Laser alignment of dichlorosilane at 20 GW/cm²

Treat dichlorosilane (SMILES Cl[SiH2]Cl) as a rigid rotor with polarizabilities 9.55, 7.82 and 6.94 Å³ along its principal axes of inertia a, b and c (B3LYP/def2-SVPD), in a linearly polarized, nonresonant laser. With no angular momentum about the polarization, a state is a function of the polarization's direction n = (x, y, z) in that frame. In GHz, with L = −i n×∇ on the unit sphere, rounded rotational constants, a coupling of 0.3163 per Å³·GW/cm² and an isotropic shift dropped,

H = 13.9 L_x² + 2.47 L_y² + 2.15 L_z² − 16.5x² − 5.6y².

Ignoring nuclear spin, bound the ground level E, the distance δ to the lowest level that is odd under n → −n, and the alignment ⟨x²⟩. All claims are about this model, not about experiment.

Bounds, including derived ones, are rounded outwards (lower ones down, upper ones up). Percentages come from the printed numbers.

Write X = x², Y = y² and Z = z², so that X + Y + Z = 1. Since ‖(iL_x − w·yz)ψ‖² ≥ 0, L_x² ≥ w(Z − Y) − w²YZ for any real w, and cyclically for the other axes. The choices w = (−0.127, 1.8, −1.673) give

13.9 L_x² ≥ −1.7653(Z − Y) − 0.2241931YZ,
2.47 L_y² ≥ 4.446(X − Z) − 8.0028ZX,
2.15 L_z² ≥ −3.59695(Y − X) − 6.01769735XY,

so H ≥ U ≈ −8.4571X − 7.4317Y − 6.2113Z − 0.2242YZ − 8.0028ZX − 6.0177XY. A quadratic on a triangle is lowest at a corner, or at a stationary point of an edge or of the inside. The corners give −8.4571, −7.4317 and −6.2113, and the stationary points −9.4924 at (0.64, 0, 0.36), −9.4925 at (0.585, 0.415, 0) and −9.4955 at (0.612, 0.209, 0.18). Hence E ≥ −9.496, where the potential alone gives −16.5.

The table shows what each square is worth, with the other w's optimized again. If the w's add to zero, U is the local energy of the exponential of a quadratic form, as in Barta's method. Slack is the distance to the best upper bound below, −8.733090798, relative to the zero-point energy 7.77.

choice | bound | slack
all three free | −9.496 | 9.8%
sum zero: (−0.127, 1.8, −1.673) | −9.496 | 9.8%
without 13.9 L_x² | −9.592 | 11%
without 2.47 L_y² | −11.14 | 31%
without 2.15 L_z² | −10.90 | 28%

Here the third free parameter gains almost nothing over Barta's form.

From above, a constant has energy −22.1/3, so E ≤ −7.366, too high by 18% of the zero-point energy. To converge, keep the spherical harmonics of one parity up to degree J (Ritz's upper bound), and among the rest replace the potential by −16.5. That lowers H and leaves only degree J + 2 coupled, while higher degrees lie above 2.15(J + 4)(J + 5) − 16.5.

J (even, odd) | E | odd level | δ | time
0, 1 | [−9.8, −7.3] | [−7.11, −6.39] | [0.1, 3.5] | 10 ms
2, 3 | [−8.738, −8.706] | [−6.9278, −6.9234] | [1.778, 1.815] | 10 ms
4, 5 | [−8.733097, −8.733014] | [−6.9272790, −6.9272730] | [1.80573, 1.80583] | 10 ms
6, 7 | [−8.733090861, −8.733090798] | [−6.9272786009, −6.9272785974] | [1.80581, 1.80582] | 20 ms

This passes the three squares at J = 2. Without the laser δ would be 4.62, so it is now 0.39 of that. E is concave in the coefficient 16.5 of −x², with slope −⟨x²⟩. It is at least −8.62681 at 16.3 and −8.83995 at 16.7, and at most −8.73309 midway. So (−8.62681 + 8.73309)/0.2 ≤ ⟨x²⟩ ≤ (−8.73309 + 8.83995)/0.2, and the a axis of dichlorosilane has 0.5314 ≤ ⟨x²⟩ ≤ 0.5343. The last Ritz state has means (0.533, 0.239, 0.228) for (X, Y, Z), uncertified.

Gaps and ratios use the printed bounds unless stated. Intermediate decimals and uncertified values are each rounded from full precision.